Density-matrix bounds for acrylonitrile (H₂CCHCN) as C2–C3–N bends, (4e, 4o)

The model geometry is planar Cs, with these bond lengths in Å: C1–C2 1.33; C2–C3 1.41; C3–N 1.15; C1–H1 1.08; C1–H2 1.08; C2–H3 1.09. Angles: C2–C3–N 180°, C3–C2–C1 123°, H3–C2–C1 122°, H1–C1–C2 122°, H2–C1–C2 122°. Dihedral: C3–C2–C1–H1 0°. From there the angle C2–C3–N is set to θ = 90°, 105°, 120°, 135°, 150°, 165° and 180°, the two arms turning rigidly in the molecular plane, so that the dihedral C1–C2–C3–N is 0°. At each point H is the Coulomb Hamiltonian of 4 electrons in the 4 natural orbitals of a ¹A′ CASSCF/cc-pVDZ solution, with 12 inner orbitals (12 a′) kept full. This finite model is defined by its integrals in double precision, and its lower bounds say nothing about the continuum.

Orbitals at 165° (Cs labels; main atomic weights):
1 (a″): π(C2–C3, C3–N); C3 2p 44%, N 2p 36%
2 (a″): π(C1–C2); C1 2p 41%, C2 2p 36%
3 (a″): π*(C1–C2); C1 2p 45%, C2 2p 28%
4 (a″): π*(C2–C3, C3–N); C3 2p 43%, N 2p 29%

E(θ) is H's lowest singlet eigenvalue, in millihartree (mEh) from −169.775 hartree. The correlation energy will mean its depth below the restricted Hartree–Fock solution of H that is reached from Φ, the closed-shell determinant of these orbitals with most weight in that state. How do the lower bounds hold up along this path, and do MP2 or coupled cluster fall below them?

Energy bounds are rounded outwards (lower ones down, upper ones up), and MP2, CCSD and CCSD(T) energies towards E. The bounds' gaps, and the percentages that follow, come from the printed numbers, and are rounded up where marked ≤.

⟨H⟩ is linear in the one- and two-electron density matrices (the moments), so its minimum under conditions that every state obeys is a lower bound, here certified in interval arithmetic. The minimizing moments are called the optimum. With annihilators a, occupations n = a†a and their total N, ⟨B†B⟩ ≥ 0 for any linear combination B of monomials aa (D), a†a† (Q) or a†a (G). For aaa (T1) or a†aa (T2), the three-electron terms cancel in ⟨B†B + BB†⟩ ≥ 0. The moments are spin-invariant, and obey the sum rules ⟨X(N − 4)⟩ = ⟨XS_z⟩ = 0 for X = 1 or a†a.

Full CI gives the trial state Ψ (¹A′), which is numerically exact, so the gaps below are the lower bounds' own slack.
θ | natural occupations | weight of Φ | correlation energy | E ≤
90° | 1.95 1.90 0.10 0.04 | 0.93 | 55.5 | 102.746
105° | 1.95 1.90 0.10 0.05 | 0.93 | 55.8 | 44.200
120° | 1.95 1.90 0.10 0.05 | 0.93 | 56.4 | 3.426
135° | 1.95 1.90 0.10 0.05 | 0.93 | 56.6 | −25.594
150° | 1.95 1.90 0.10 0.05 | 0.93 | 56.7 | −45.314
165° | 1.95 1.90 0.10 0.05 | 0.93 | 56.6 | −57.007
180° | 1.95 1.90 0.10 0.05 | 0.93 | 56.5 | −61.182

Lower bounds, with each gap as a share of the correlation energy:
θ | DQ | DQG | DQG+T1 | DQG+T1+T2
90° | 77.6 (45%) | 102.067 (1.2%) | 102.733 (0.023%) | 102.745 (≤ 0.0019%)
105° | 18.8 (46%) | 43.308 (1.6%) | 44.185 (0.027%) | 44.199 (≤ 0.0018%)
120° | −22.0 (45%) | 2.369 (1.9%) | 3.410 (0.028%) | 3.425 (≤ 0.0018%)
135° | −50.7 (44%) | −26.754 (2.0%) | −25.611 (0.030%) | −25.595 (≤ 0.0018%)
150° | −69.9 (43%) | −46.532 (2.1%) | −45.332 (0.032%) | −45.315 (≤ 0.0018%)
165° | −80.9 (42%) | −58.246 (2.2%) | −57.024 (0.030%) | −57.008 (≤ 0.0018%)
180° | −84.1 (41%) | −62.417 (2.2%) | −61.199 (0.030%) | −61.183 (≤ 0.0018%)
mean seconds | 0.01 | 0.02 | 0.03 | 0.08

Next is the DQG optimum, uncertified. An eigenvalue is the least value of a condition's mean square over B with coefficients of norm 1 (– if above −10⁻⁵).
θ | DQG gap | largest difference from Ψ's occupations | T1 eigenvalue | T2 eigenvalue | gap closed by T1
90° | 0.679 | 0.0010 | −0.0035 | −0.0062 | 98%
105° | 0.892 | 0.0019 | −0.0046 | −0.0080 | 98%
120° | 1.057 | 0.0026 | −0.0053 | −0.0091 | 98%
135° | 1.160 | 0.0030 | −0.0056 | −0.0096 | 99%
150° | 1.218 | 0.0032 | −0.0057 | −0.0098 | 99%
165° | 1.239 | 0.0033 | −0.0057 | −0.0098 | 99%
180° | 1.235 | 0.0034 | −0.0056 | −0.0097 | 99%

At 90°, Ψ has the leading weights |2200⟩ 0.927, |2020⟩ 0.041, |0202⟩ 0.0090 (digits are occupations of that point's natural orbitals, in order). The DQG optimum violates T1, for example on orbitals 1 [π(C2–C3, C3–N)], 2 [π(C1–C2)] and 3 [π*(C1–C2)]. Take B₁ = a₃↑a₂↓a₁↑ and B₂ = a₃↓a₂↑a₁↑ (braces are anticommutators).
rounded mean of | Ψ | DQG
{B₁†, B₁} = n₁↑n₂↓n₃↑ + (1−n₁↑)(1−n₂↓)(1−n₃↑) = 1 − n₁↑ − n₂↓ − n₃↑ + n₁↑n₂↓ + n₁↑n₃↑ + n₂↓n₃↑ | 0.0043 | 0.0017
{B₂†, B₂} = n₁↑n₂↑n₃↓ + (1−n₁↑)(1−n₂↑)(1−n₃↓) | 0.0007 | 0.0002
{B₁†, B₂} = [n₁↑ + (1−n₁↑)]a†₂↓a†₃↑a₃↓a₂↑ = a†₂↓a†₃↑a₃↓a₂↑ | 0.0012 | 0.0021
In the last column the cross term's size exceeds the Cauchy–Schwarz limit √(0.0017×0.0002) = 0.0006. For B = B₁ − B₂, ⟨B†B + BB†⟩ = 0.0017 + 0.0002 − 2×0.0021 = −0.0023, against 0.0026 in Ψ. Alone, this 2×2 block gives E ≥ 102.180, closing 17% of the gap.

At 165°, where the DQG gap is largest in mEh, Ψ has the leading weights |2200⟩ 0.926, |2020⟩ 0.033, |1111⟩ 0.018. The DQG optimum violates T1, for example on orbitals 1 [π(C2–C3, C3–N)], 2 [π(C1–C2)] and 4 [π*(C2–C3, C3–N)]. Take B₁ = a₄↑a₂↑a₁↓ and B₂ = a₄↓a₂↑a₁↑.
rounded mean of | Ψ | DQG
{B₁†, B₁} = n₁↓n₂↑n₄↑ + (1−n₁↓)(1−n₂↑)(1−n₄↑) = 1 − n₁↓ − n₂↑ − n₄↑ + n₁↓n₂↑ + n₁↓n₄↑ + n₂↑n₄↑ | 0.0071 | 0.0017
{B₂†, B₂} = n₁↑n₂↑n₄↓ + (1−n₁↑)(1−n₂↑)(1−n₄↓) | 0.0009 | 0.0002
{B₁†, B₂} = [n₂↑ + (1−n₂↑)]a†₁↓a†₄↑a₄↓a₁↑ = a†₁↓a†₄↑a₄↓a₁↑ | 0.0023 | 0.0039
In the last column the cross term's size exceeds the Cauchy–Schwarz limit √(0.0017×0.0002) = 0.0006. For B = B₁ − B₂, ⟨B†B + BB†⟩ = 0.0017 + 0.0002 − 2×0.0039 = −0.0059, against 0.0034 in Ψ. Alone, this 2×2 block gives E ≥ −57.792, closing 37% of the gap.

At 180°, Ψ has the leading weights |2200⟩ 0.926, |2020⟩ 0.033, |1111⟩ 0.018. The DQG optimum violates T1, for example on orbitals 1 [π(C2–C3, C3–N)], 2 [π(C1–C2)] and 4 [π*(C2–C3, C3–N)]. Take B₁ = a₄↑a₂↑a₁↓ and B₂ = a₄↓a₂↑a₁↑.
rounded mean of | Ψ | DQG
{B₁†, B₁} = n₁↓n₂↑n₄↑ + (1−n₁↓)(1−n₂↑)(1−n₄↑) = 1 − n₁↓ − n₂↑ − n₄↑ + n₁↓n₂↑ + n₁↓n₄↑ + n₂↑n₄↑ | 0.0072 | 0.0017
{B₂†, B₂} = n₁↑n₂↑n₄↓ + (1−n₁↑)(1−n₂↑)(1−n₄↓) | 0.0009 | 0.0002
{B₁†, B₂} = [n₂↑ + (1−n₂↑)]a†₁↓a†₄↑a₄↓a₁↑ = a†₁↓a†₄↑a₄↓a₁↑ | 0.0023 | 0.0038
In the last column the cross term's size exceeds the Cauchy–Schwarz limit √(0.0017×0.0002) = 0.0006. For B = B₁ − B₂, ⟨B†B + BB†⟩ = 0.0017 + 0.0002 − 2×0.0038 = −0.0057, against 0.0035 in Ψ. Alone, this 2×2 block gives E ≥ −61.960, closing 37% of the gap.

MP2, CCSD (iterated from the CISD amplitudes) and CCSD(T) are floating-point values for the same H, on the restricted Hartree–Fock solution that Φ relaxes to.
θ | HOMO–LUMO gap (hartree) | MP2 | CCSD | CCSD(T)
90° | 0.54 | 127.8 | 102.865 | 102.777
105° | 0.54 | 69.4 | 44.338 | 44.239
120° | 0.54 | 28.9 | 3.576 | 3.471
135° | 0.54 | 0.0 | −25.438 | −25.547
150° | 0.54 | −19.7 | −45.158 | −45.267
165° | 0.54 | −31.4 | −56.851 | −56.959
180° | 0.54 | −35.6 | −61.028 | −61.135
All the values shown lie above the upper bounds, and so above E.

One point's lower bound and another's upper bound enclose E(90°) − E(180°), which the trial energies put at 163.928.
conditions | at least | at most | width over that
DQG | 102.067 − (−61.182) = 163.249 | 102.746 − (−62.417) = 165.163 | 1.2%
DQG+T1 | 102.733 − (−61.182) = 163.915 | 102.746 − (−61.199) = 163.945 | 0.018%
DQG+T1+T2 | 102.745 − (−61.182) = 163.927 | 102.746 − (−61.183) = 163.929 | 0.0012%
DQG proves that 180° is the lowest of these points in this orbital space, whereas DQ cannot rule out 150° or 165°.